Bounds on the lowest ²A₂″ and ⁴E″ levels of H₆³⁺ (triangular prism, R = 2 bohr)

Three electrons move in the continuum around fixed nuclei: a right triangular prism with every edge R has H(1), H(2) and H(3) at its base, and H(4), H(5) and H(6) above them in that order, where R = 2. In atomic units Ĥ = h₁ + h₂ + h₃ + 1/r₁₂ + 1/r₁₃ + 1/r₂₃, with h = −∇²/2 − 1/r_H(1) − 1/r_H(2) − 1/r_H(3) − 1/r_H(4) − 1/r_H(5) − 1/r_H(6). Energies omit the nuclear repulsion, 9·1/2 + 6·1/2.8284 ≈ 6.621. The point group is D3h, with H(1) at (1.15, 0, −1.00) and the others placed by symmetry. In each of the sectors ²A₂″ (transforming like z) and ⁴E″ (transforming like xz), the levels are E₀ ≤ E₁ ≤ …, with each multiplet counted once. Enclose E₀.

Bounds are rounded outwards (lower ones and ρ down, upper ones up). Percentage gaps come from the printed numbers.

The simplest bound unites the centres. With the hydrogen-like g_A = −∇²/2 − 6/r_A, h = (1/6)g_H(1) + (1/6)g_H(2) + (1/6)g_H(3) + (1/6)g_H(4) + (1/6)g_H(5) + (1/6)g_H(6), so dropping the repulsion and filling each g's shells gives at least −40.5 for doublets (1s² 2s) and −27 for quartets (1s 2s 2p). The states of h below −0.91 are counted by the eigenvalues above 1 of its Birman–Schwinger kernel. Expanding that in 1224 Sturmians, with a bound on the rest, shows that eigenvalue number 27 is at most 0.949, so there are only 26: 6×a₁′ + 3×a₂″ + 5×e′ + 3×e″ + a₂′. Gaussian orbitals |i⟩ approximate those, and 2×a₁′ + e′ more allow for correlation. Bounds on their residuals prove h ≥ Σ eᵢ|i⟩⟨i| − 0.91(1 − P), where P projects on all 30. These are the main ones used below, with their radius about the centre of charge and their e:

orbital | √⟨r²⟩ | e
1a₁′ | 1.46 | −3.1969
1a₂″ | 1.80 | −2.6095
1e′ | 1.84 | −2.4723
1e″ | 2.15 | −1.9284
2e′ | 2.5 | −1.6092
2a₂″ | 3.4 | −1.3460
3e′ | 3.5 | −1.2945

Without repulsion a configuration has its bare energy, the sum of its e. Bazley's projection restores part of the repulsion: by Cauchy–Schwarz, 1/r₁₂ is at least the operator that is (Q r₁₂ Q)⁻¹ on a set Q of orbital pairs and 0 elsewhere. One use of it is to split Ĥ into pairs, as half the sum of hᵢ + hⱼ + 2/rᵢⱼ. Each term is then above −4.982 (³A₂″) as a triplet and −5.301 (¹A₁′) as a singlet. That gives (3/4)(−4.982 − 5.301) ≥ −7.713 for doublets, which have on average 3/2 pairs of each kind, and (3/2)(−4.982) ≥ −7.473 for quartets, whose three pairs are all triplets. With the three projected repulsions kept together, a state with an electron outside P is only known to lie above the other two electrons' bound plus that electron's −0.91. That is a ceiling on the bounds, at −5.813 − 0.91 = −6.723 for doublets and −5.384 − 0.91 = −6.294 for quartets. With all pairs in Q, the sectors with the lowest bounds are:

sector | lowest configuration | bare | configurations | E₀ ≥
²A₂″ | (1a₁′)² 1a₂″ | −3.1969 − 3.1969 − 2.6095 = −9.0033 | 778 | −7.497
²E′ | (1a₁′)² 1e′ | −3.1969 − 3.1969 − 2.4723 = −8.8661 | 1593 | −7.372
²A₁′ | 1a₁′ (1a₂″)² | −3.1969 − 2.6095 − 2.6095 = −8.4159 | 885 | −7.010
²E″ | (1a₁′)² 1e″ | −3.1969 − 3.1969 − 1.9284 = −8.3222 | 1404 | −6.969
²A₂′ | 1a₁′ (1e′)² | −3.1969 − 2.4723 − 2.4723 = −8.1415 | 710 | ceiling
⁴E″ | 1a₁′ 1a₂″ 1e′ | −3.1969 − 2.6095 − 2.4723 = −8.2787 | 657 | −7.005
⁴A₂′ | 1a₁′ (1e′)² | −3.1969 − 2.4723 − 2.4723 = −8.1415 | 357 | −6.882
⁴E′ | 1a₁′ 1a₂″ 1e″ | −3.1969 − 2.6095 − 1.9284 = −7.7348 | 693 | −6.530
⁴A₂″ | 1a₁′ 1e′ 1e″ | −3.1969 − 2.4723 − 1.9284 = −7.5976 | 347 | −6.389
⁴A₁″ | 1a₁′ 1e′ 1e″ | −3.1969 − 2.4723 − 1.9284 = −7.5976 | 313 | −6.341

The next bare energies in ²A₂″ are (1a₁′)² 2a₂″ at −7.7398, 1a₁′ 1e′ 1e″ at −7.5976 and 1a₂″ (1e′)² at −7.5541. The next bare energies in ⁴E″ are 1a₁′ 1e′ 1e″ at −7.5976, 1a₁′ 1a₂″ 2e′ at −7.4156 and 1a₁′ 1a₂″ 3e′ at −7.1009. With Q limited to pairs of the lowest orbitals (40 s in all), the ceiling and the first two levels' bounds are:

orbitals | ²A₂″ ceiling | E₀ ≥ | E₁ ≥ | ⁴E″ ceiling | E₀ ≥ | E₁ ≥
2 | −6.771 | −7.598 | −7.598 | −6.580 | −7.883 | −7.598
4 | −6.755 | −7.571 | −7.195 | −6.321 | −7.195 | −7.071
6 | −6.753 | −7.552 | −7.189 | −6.316 | −7.059 | −7.015
8 | −6.737 | −7.525 | −7.173 | −6.304 | −7.036 | −7.003
13 | −6.733 | −7.513 | −6.935 | −6.299 | −7.018 | −6.511
19 | −6.731 | −7.509 | ceiling | −6.298 | −7.016 | −6.413
26 | −6.728 | −7.504 | ceiling | −6.296 | −7.011 | −6.407
27 | −6.724 | −7.500 | ceiling | −6.295 | −7.009 | −6.406
30 | −6.723 | −7.497 | ceiling | −6.294 | −7.005 | −6.404

For a normalized ψ of K symmetrized correlated Gaussians, λ = ⟨Ĥ⟩ is an upper bound and r = (Ĥ − λ)ψ is the residual. If λ < ρ ≤ E₁, then (Ĥ − E₀)(Ĥ − ρ) ≥ 0, which gives Temple's E₀ ≥ λ − ‖r‖²/(ρ − λ). Even with half its kinetic energy, h is certified to stay above −3.7. So with T the electrons' kinetic energy and any s > 0, Ĥ + c ≥ (T + s)/2 for c = 11.1 + s/2. Dividing the product by Ĥ + c discounts the residual's short wavelengths, and gives the weighted bound E₀ ≥ λ − μ(ρ + c)/(ρ − λ) for a certified μ ≥ 2⟨r|(T + s)⁻¹|r⟩. Both norms are rounded up far enough to cover the rounding of λ.

²A₂″ has ρ = −6.723, s = 2 and c = 12.1:

K | λ | ‖r‖² | μ | Temple's bound | weighted bound | seconds
1 | −7.258 | 1.61 | 0.280 | −10.27 | −10.073 | 0.5
2 | −7.387 | 1.26 | 0.111 | −9.29 | −8.286 | 1.0
4 | −7.420 | 0.836 | 0.0505 | −8.62 | −7.810 | 2.6
8 | −7.439 | 0.511 | 0.0232 | −8.153 | −7.614 | 7.0
16 | −7.4490 | 0.336 | 0.00734 | −7.912 | −7.5034 | 20
32 | −7.4514 | 0.218 | 0.00263 | −7.751 | −7.4709 | 76

In the last row ρ − λ = 0.7284, so the weighted bound subtracts 0.00263·5.377/0.7284 ≤ 0.0195.

⁴E″ has ρ = −6.404, s = 2 and c = 12.1:

K | λ | ‖r‖² | μ | Temple's bound | weighted bound | seconds
1 | −6.782 | 1.53 | 0.262 | −10.83 | −10.731 | 0.5
2 | −6.913 | 1.19 | 0.102 | −9.26 | −8.055 | 1.0
4 | −6.948 | 0.851 | 0.0502 | −8.52 | −7.474 | 3.2
8 | −6.962 | 0.821 | 0.0326 | −8.44 | −7.295 | 7.5
16 | −6.975 | 0.446 | 0.0108 | −7.757 | −7.083 | 21
32 | −6.9792 | 0.299 | 0.00425 | −7.500 | −7.0213 | 69
64 | −6.9806 | 0.145 | 0.00133 | −7.233 | −6.9938 | 280

In the last row ρ − λ = 0.5766, so the weighted bound subtracts 0.00133·5.696/0.5766 ≤ 0.0132.

Here are the lower bounds together. In brackets is each one's gap to the best upper bound, relative to the ionization energy (the ion's ground energy, from a separate trial function, less this level's upper bound: −5.795 + 7.451 = 1.656 for ²A₂″) and the mean electron repulsion (1.233 for ⁴E″).

method | ²A₂″ | ⁴E″
united centres | −40.5 (1996%) | −27 (1624%)
bare | −9.0033 (94%) | −8.2787 (105%)
pairs | −7.713 (16%) | −7.473 (40%)
Bazley, 30 orbitals | −7.497 (2.8%) | −7.005 (2.0%)
Temple | −7.751 (18%) | −7.233 (20%)
weighted | −7.4709 (1.2%) | −6.9938 (1.1%)
E₀ ∈ | [−7.4709, −7.4514] | [−6.9938, −6.9806]

⁴E″ − ²A₂″ is in [0.4576, 0.4903], and the first row whose bound on ⁴E″ proves that order is "Bazley, 30 orbitals". Adding at least 6.621 for the centres puts ²A₂″ above −0.850, at least 0.650 above separated ground-state H + H + H + H⁺ + H⁺ + H⁺ (−1/2 − 1/2 − 1/2 = −1.5). Adding at least 6.621 for the centres puts ⁴E″ above −0.373, at least 1.127 above separated ground-state H + H + H + H⁺ + H⁺ + H⁺. The lowest doublet is ²A₂″, as the same methods give ²E′ ≥ −7.372, ²A₁′ ≥ −7.010, ²E″ ≥ −6.969 and at least −6.723 in every other sector. The lowest quartet is ⁴E″, as the same methods give ⁴A₂′ ≥ −6.882, ⁴E′ ≥ −6.530, ⁴A₂″ ≥ −6.389 and at least −6.341 in every other sector. The last trial functions have these means, which are not bounds (Σ runs over the electrons or their pairs, and equivalent centres are averaged):

state | kinetic energy | r₁₂ | Σ1/rᵢⱼ | Σ1/r_H(1)
²A₂″ | 2.012 | 2.51 | 1.424 | 1.815
⁴E″ | 2.442 | 2.73 | 1.233 | 1.776